Ising model on the rock-salt lattice, with J₁, J₂, Y and h

The infinite rock-salt lattice consists of the integer points (x, y, z), of type A where x + y + z is even and B where it is odd, with metric R² = x² + y² + z². Each site has a spin σ = ±1, and H = Σ J σᵢσⱼ + Σ Y σᵢσⱼσₖσₗ − Σ h σᵢ, counting each pair once, with couplings labelled by symmetry class. Y acts on every image of the square (0,0,0), (1,0,0), (0,1,0), (1,1,0) (3 per site).

class | R² | example | pairs per site
1 | 1 | (0,0,0) to (1,0,0), A–B | 3
2 | 2 | (0,0,0) to (1,1,0), A–A | 3

Bound the ground-state energy per site, E₀, for (J₁, J₂, Y, h) = (−5, 4, 1, 9), (3, 1, 1, 21) and (8, −3, 3, 14).

With spatial averages M = ⟨σ⟩, C = ⟨σᵢσⱼ⟩ and U = ⟨σᵢσⱼσₖσₗ⟩, the energy per site is E = 3J₁C₁ + 3J₂C₂ + 3YU − (1/2)hM_A − (1/2)hM_B. An inequality that holds in every state of a small cluster can be averaged over all the cluster's symmetry images. That makes it a linear constraint on these moments in any configuration, periodic or not. Below, a, b, c, … are the values on a cluster's sites, in order, and brackets give the classes of their pairs. Each step adds a constraint that the last optimum violates, and minimizes E again. The steps were picked from a wider search, with the final certificate known.

For (−5, 4, 1, 9), E = −(9/2)M_A − (9/2)M_B − 15C₁ + 12C₂ + 3U. Term by term, E ≥ −39 at the moments (M_A, M_B, C₁, C₂, U) = (1, 1, 1, −1, −1).
On the pair a (0,0,0), b (1,1,0) [types AA; in class 2], L₁ = ⟨(1−a)(1−b)⟩ = 1 − 2M_A + C₂ ≥ 0. It was −2 at the last optimum; now linear programming gives E ≥ −69/2 at (0, 1, 1, −1, −1).
On (0,0,0), (1,0,0) [types AB; in class 1], L₂ = ⟨(1+a)(1−b)⟩ = 1 + M_A − M_B − C₁ ≥ 0. It was −1; now E ≥ −30 at (0, 0, 1, −1, −1).
On the right triangle a (0,0,0), b (1,0,0), c (1,1,0) [types ABA; ab, bc in class 1; ac in 2], ⟨(a−b+c)²⟩ = 3 − 4C₁ + 2C₂ ≥ 1, as the sum is odd, so L₃ = 1 − 2C₁ + C₂ ≥ 0. It was −2; now E ≥ −39/2 at (0, 1, 0, −1, −1).
On (0,0,0), (1,1,0), (1,0,1) [types AAA; all pairs in class 2], (a+b+c)² ≥ 1 gives L₄ = 1 + 3C₂ ≥ 0. It was −2; now E ≥ −18 at (1/3, 1, 1/3, −1/3, −1).
On the regular tetrahedron a (0,0,0), b (1,1,0), c (1,0,1), d (0,1,1) [types AAAA; all pairs in class 2], ⟨(a+b+c+d−1)²⟩ = 5 − 8M_A + 12C₂ ≥ 1, so L₅ = 1 − 2M_A + 3C₂ ≥ 0. It was −2/3; now E ≥ −69/4 at (1/2, 1, 1/2, 0, −1).
On the square a (0,0,0), b (1,0,0), c (0,1,0), d (1,1,0) [types ABBA], add these lines, whose means follow the arrows:
  −(ab + ac + bd + cd) → −4C₁
  2abcd → 2U
Over 2⁴ states the least sum is −2, so L₆ = 1 − 2C₁ + U ≥ 0. It was −1; now E ≥ −57/4 at (1/2, 1, 1/2, 0, 0).
The certificate is E + 57/4 = (15/8)L₁ + (9/2)L₂ + (9/4)L₃ + (21/8)L₅ + 3L₆, in which no term is negative. From above, a search of periodic cells suggests σ = −1 only at (0,0,0), with periods (2,0,0), (0,2,0), (0,0,2) (8-site cell). Per cell 6 of 24 and 12 of 24 pairs are antiparallel, which matches the optimum, so E₀ = −57/4.
Relative to the ordering energy (a uniformly random configuration’s energy minus this one’s), 57/4, the gap went 174%, 142%, 111%, 37%, 26%, 21%, 0, and dropping one constraint reopens it to 1.8% (L₂), 16% (L₃), 12% (L₅) or 21% (L₆). Dropping just L₁ costs nothing. For general couplings the multipliers are (5h − 6J₁ − 12J₂ − 12Y)/8 on L₁, h/2 on L₂, (−6J₁ − 12Y − h)/4 on L₃, (6J₁ + 12J₂ + 12Y − h)/8 on L₅ and 3Y on L₆. Varying h alone, the proof holds for 6 ≤ h ≤ 18.

For (3, 1, 1, 21), E = −(21/2)M_A − (21/2)M_B + 9C₁ + 3C₂ + 3U. With L₁ to L₆, E ≥ −30 at (1, 1, −1, 1, −1).
On the sites of L₂, L₇ = ⟨(1−a)(1−b)⟩ = 1 − M_A − M_B + C₁ ≥ 0. It was −2; now E ≥ −29/2 at (0, 1, 0, −1/3, −1).
On the sites of L₆, add:
  −(b + c) → −2M_B
  −ad → −C₂
  abcd → U
Over 2⁴ states the least sum is −2, so L₈ = 2 − 2M_B − C₂ + U ≥ 0. It was −2/3; now E ≥ −14 at (0, 2/3, −1/3, −1/3, −1).
On the tetrahedron a (0,0,0), b (1,0,0), c (1,1,0), d (1,0,1) [types ABAA; ab, bc, bd in 1; ac, ad, cd in 2], ⟨(a+b+c+d−1)²⟩ = 5 − 6M_A − 2M_B + 6C₁ + 6C₂ ≥ 1, so L₉ = 2 − 3M_A − M_B + 3C₁ + 3C₂ ≥ 0. It was −2/3; now E ≥ −27/2 at (1/2, 1/2, 0, 0, −1).
The certificate is E + 27/2 = (3/4)L₅ + (27/4)L₇ + (3/2)L₈ + (3/4)L₉ + (3/2)(1 + U). Take σ = −1 only at (0,0,0), (1,1,1), with periods (2,0,0), (0,2,0), (0,0,2) (8-site cell). Per cell 12 of 24 and 12 of 24 pairs are antiparallel, which matches the optimum, so E₀ = −27/2.
Relative to the ordering energy, 27/2, the gap went 122%, 7.4%, 3.7%, 0, and dropping one constraint reopens it to 33% (L₇), 7.4% (L₈) or 3.7% (L₉). Dropping just L₅ costs nothing. The simpler choice of σ = −1 only at (0,0,0), with periods (1,0,1), (1,0,−1), (0,2,0) (4-site cell) has moments (0, 1, 0, −1/3, −1/3), so the certificate's nonzero term is 1 + U = 2/3, and it lies (3/2)·(2/3) = 1 above the lower bound.

For (8, −3, 3, 14), E = −7M_A − 7M_B + 24C₁ − 9C₂ + 9U. With L₁ to L₉, E ≥ −42 at (1, −1, −1, 1, −1).
On the sites of L₆, add:
  ab + ac + bd + cd → 4C₁
  2abcd → 2U
Over 2⁴ states the least sum is −2, so L₁₀ = 1 + 2C₁ + U ≥ 0. It was −2; now E ≥ −25 at (1, 0, 0, 1, −1).
On a (0,0,0), b (1,0,0), c (0,1,0), d (1,1,0), e (0,0,1) [types ABBAB], add:
  −3ad → −3C₂
  be + ce − 2bc → 0, in a further class 2′, with R² = 2
  3abcd → 3U
Over 2⁵ states the least sum is −4, so L₁₁ = 4 − 3C₂ + 3U ≥ 0. It was −2; now E ≥ −74/3 at (1, −1/3, −1/3, 1, −1/3).
On the cube a (0,0,0), b (1,0,0), c (0,1,0), d (1,1,0), e (0,0,1), f (1,0,1), g (0,1,1), k (1,1,1) [types ABBABAAB], add:
  ab + ac + ae + bd + bf + cd + cg + dk + ef + eg + fk + gk → 12C₁
  −2(ad + af + ag + df + dg + fg) → −12C₂
  3(abcd + abef + aceg + bdfk + cdgk + efgk) → 18U
Over 2⁸ states the least sum is −18, so L₁₂ = 3 + 2C₁ − 2C₂ + 3U ≥ 0. It was −2/3; now E ≥ −49/2 at (1, −1/2, −1/2, 1, 0).
The certificate is E + 49/2 = 7L₇ + (33/4)L₁₀ + (1/4)L₁₂ + (17/2)(1 − C₂). Take σ = −1 only at (1,0,0), (0,1,0), (0,0,1), with periods (2,0,0), (0,2,0), (0,0,2) (8-site cell). Per cell 18 of 24 and 0 of 24 pairs are antiparallel, which matches the optimum, so E₀ = −49/2.
Relative to the ordering energy, 49/2, the gap went 71%, 2.0%, 0.68%, 0, and dropping one constraint reopens it to 36% (L₇), 22% (L₁₀) or 0.68% (L₁₂). For general couplings the multipliers are h/2 on L₇, (18J₁ − 12Y − 3h)/8 on L₁₀, (12Y + h − 6J₁)/8 on L₁₂, 0 on (1 − M_A) and (6J₁ − 12J₂ − 12Y − h)/4 on (1 − C₂). Varying h alone, the proof holds for 12 ≤ h ≤ 36. Below 12 the structure is beaten by σ = +1 on type A and σ = −1 on type B, with moments (1, −1, −1, 1, 1). Above 36 it is beaten by σ = −1 only at (0,0,1), with periods (1,0,1), (1,0,−1), (0,2,0) (4-site cell), with moments (1, 0, 0, 1, −1/3).

The searches whose results were kept took 1 s.